The best order of 9 unequal inverse-square repellers in a linear harmonic trap

9 classical particles move on the x axis: 5 of kind A (charge q = 4, trap energy 0.5x²) and 4 of kind B (charge q = 9, trap energy 0.5x²). A pair at distance r adds qq′/r². Find the order in the ground state, and enclose its energy E₀.

Bounds, including the cost of other orders, are rounded outwards (lower ones down, upper ones up), and the closest rival's energy down and its slack up. Percentages come from the printed bounds.

Clusters first. Write each trap energy as kx²/2. The k total 9, so Lagrange's identity bounds the trap energy below by Σ_pairs kk′r²/18, and each pair can be minimized alone.
pair | number | energy | best r | minimum
AA | 10 | (1/18)r² + 16/r² | 4.12 | 1.88562
AB | 20 | (1/18)r² + 36/r² | 5.045 | 2.82843
BB | 6 | (1/18)r² + 81/r² | 6.179 | 4.24264
So E₀ ≥ 100.88. The sum of a triple's three such pair energies has the minimum (certified as below) AAA 6.928 (×10), AAB 8.842 (×40), BAB 11.091 (×30), BBB 15.588 (×4). Each pair lies in 7 triples, and dividing the total by 7 gives E₀ ≥ 116.86. The 126 clusters of 4, divided by 21, give 131.68. The 126 clusters of 5, divided by 35, give 145.66.

In a fixed order each pair energy is convex in x′ − x, so it lies above its tangent at trial positions, a constant force 2qq′/r³. The particles then decouple. With G the net force on one from the others, minimizing kx²/2 − Gx gives E ≥ E_trial − Σ (kx − G)²/(2k) for that whole order. Take BBAAAAABB at −7.84, −4.93, −2.9, −1.42, 0, 1.42, 2.9, 4.93, 7.84. For each later particle, a row gives the distance, the pair energy and the force on that particle.
B₁ | 2.91, 9.5653, 6.574 | 4.94, 1.4752, 0.597 | 6.42, 0.8734, 0.272 | 7.84, 0.5857, 0.149 | 9.26, 0.4198, 0.091 | 10.74, 0.3121, 0.058 | 12.77, 0.4967, 0.078 | 15.68, 0.3295, 0.042
B₂ | 2.03, 8.736, 8.607 | 3.51, 2.9221, 1.665 | 4.93, 1.4812, 0.601 | 6.35, 0.8928, 0.281 | 7.83, 0.5872, 0.15 | 9.86, 0.8332, 0.169 | 12.77, 0.4967, 0.078
A₃ | 1.48, 7.3046, 9.871 | 2.9, 1.9025, 1.312 | 4.32, 0.8573, 0.397 | 5.8, 0.4756, 0.164 | 7.83, 0.5872, 0.15 | 10.74, 0.3121, 0.058
A₄ | 1.42, 7.9349, 11.176 | 2.84, 1.9837, 1.397 | 4.32, 0.8573, 0.397 | 6.35, 0.8928, 0.281 | 9.26, 0.4198, 0.091
A₅ | 1.42, 7.9349, 11.176 | 2.9, 1.9025, 1.312 | 4.93, 1.4812, 0.601 | 7.84, 0.5857, 0.149
A₆ | 1.48, 7.3046, 9.871 | 3.51, 2.9221, 1.665 | 6.42, 0.8734, 0.272
A₇ | 2.03, 8.736, 8.607 | 4.94, 1.4752, 0.597
B₈ | 2.91, 9.5653, 6.574
particle | G | kx | slack
B₁ | −7.861 | −7.84 | 0.000221
B₂ | −4.977 | −4.93 | 0.00110
A₃ | −2.748 | −2.9 | 0.0116
A₄ | −1.534 | −1.42 | 0.00650
A₅ | 0 | 0 | 0
A₆ | 1.534 | 1.42 | 0.00650
A₇ | 2.748 | 2.9 | 0.0116
B₈ | 4.977 | 4.93 | 0.00110
B₉ | 7.861 | 7.84 | 0.000221
The rows' pair energies sum to 14.0577 + 15.9492 + 11.4393 + 12.0885 + 11.9043 + 11.1001 + 10.2112 + 9.5653, and the trap adds 96.1969. The minimum for BBAAAAABB is therefore in [192.473, 192.513].

trial for BBAAAAABB | lower | upper | gap/E₀
equal spacing 2 from −8, matched to the equilibrium | −312 | 218 | 275%
equilibrium rounded to 0.1 | 190.3 | 192.6 | 1.2%
equilibrium rounded to 0.01 | 192.473 | 192.513 | 0.021%
equilibrium rounded to 0.001 | 192.51169 | 192.51182 | 6.8×10⁻⁵%
Measured from the final upper bound, the cluster bounds leave 48%, 39%, 32% and 24%.

The closest rival, BABAAAABB, taken at −7.64, −5.21, −3.23, −1.35, 0.07, 1.49, 2.97, 5, 7.9, has the unbalanced forces 0.009, −0.086, 0.16, −0.311, 0.245, 0.159, −0.177, −0.05, 0.05, so it can't go below its energy less its slack, 196.304 − 0.126 = 196.178. Certifying all 66 orders (up to reflection) at their equilibria, in interval arithmetic, took 0.2 s. The table has the lowest 14 and the highest two.
rank | order | spacings | E, at least
1 | BBAAAAABB | 2.91, 2.03, 1.48, 1.42, 1.42, 1.48, 2.03, 2.91 | 192.51181
2 | BABAAAABB | 2.43, 1.98, 1.87, 1.43, 1.42, 1.47, 2.03, 2.91 | 196.30
3 | BAAAAABBB | 2.42, 1.58, 1.46, 1.42, 1.42, 1.87, 2.49, 2.89 | 197.69
4 | BAABAAABB | 2.41, 1.59, 1.85, 1.81, 1.43, 1.47, 2.03, 2.90 | 198.56
5 | BAAAABABB | 2.41, 1.58, 1.46, 1.42, 1.80, 1.86, 2.05, 2.89 | 199.09
6 | BAAABAABB | 2.41, 1.58, 1.47, 1.80, 1.80, 1.48, 2.03, 2.89 | 199.45
7 | BABAAABAB | 2.42, 1.98, 1.87, 1.43, 1.43, 1.87, 1.98, 2.42 | 200.17
8 | BAABAABAB | 2.41, 1.59, 1.84, 1.81, 1.44, 1.87, 1.97, 2.42 | 202.53
9 | BAAABABAB | 2.41, 1.58, 1.47, 1.79, 1.82, 1.89, 1.97, 2.41 | 203.61
10 | BAAAABBAB | 2.41, 1.58, 1.46, 1.42, 1.80, 2.32, 1.97, 2.41 | 203.79
11 | ABBAAAABB | 2.20, 2.48, 1.87, 1.42, 1.41, 1.47, 2.03, 2.90 | 204.58
12 | ABAAAABBB | 2.22, 2.02, 1.47, 1.41, 1.42, 1.86, 2.49, 2.88 | 205.07
13 | BAABABAAB | 2.40, 1.58, 1.84, 1.82, 1.82, 1.84, 1.58, 2.40 | 205.08
14 | ABABAAABB | 2.20, 2.03, 1.86, 1.80, 1.42, 1.47, 2.02, 2.89 | 206.32
65 | AABABBBAA | 1.78, 1.91, 1.86, 1.79, 2.23, 2.28, 1.90, 1.77 | 233.32
66 | AAABBBBAA | 1.77, 1.53, 1.79, 2.22, 2.23, 2.28, 1.90, 1.76 | 237.18
The first equilibrium's energy is at most 192.51182. So 192.51181 ≤ E₀ ≤ 192.51182, and the ground state is BBAAAAABB. Any inequivalent order costs at least 3.7 more, about 1.9% of E₀.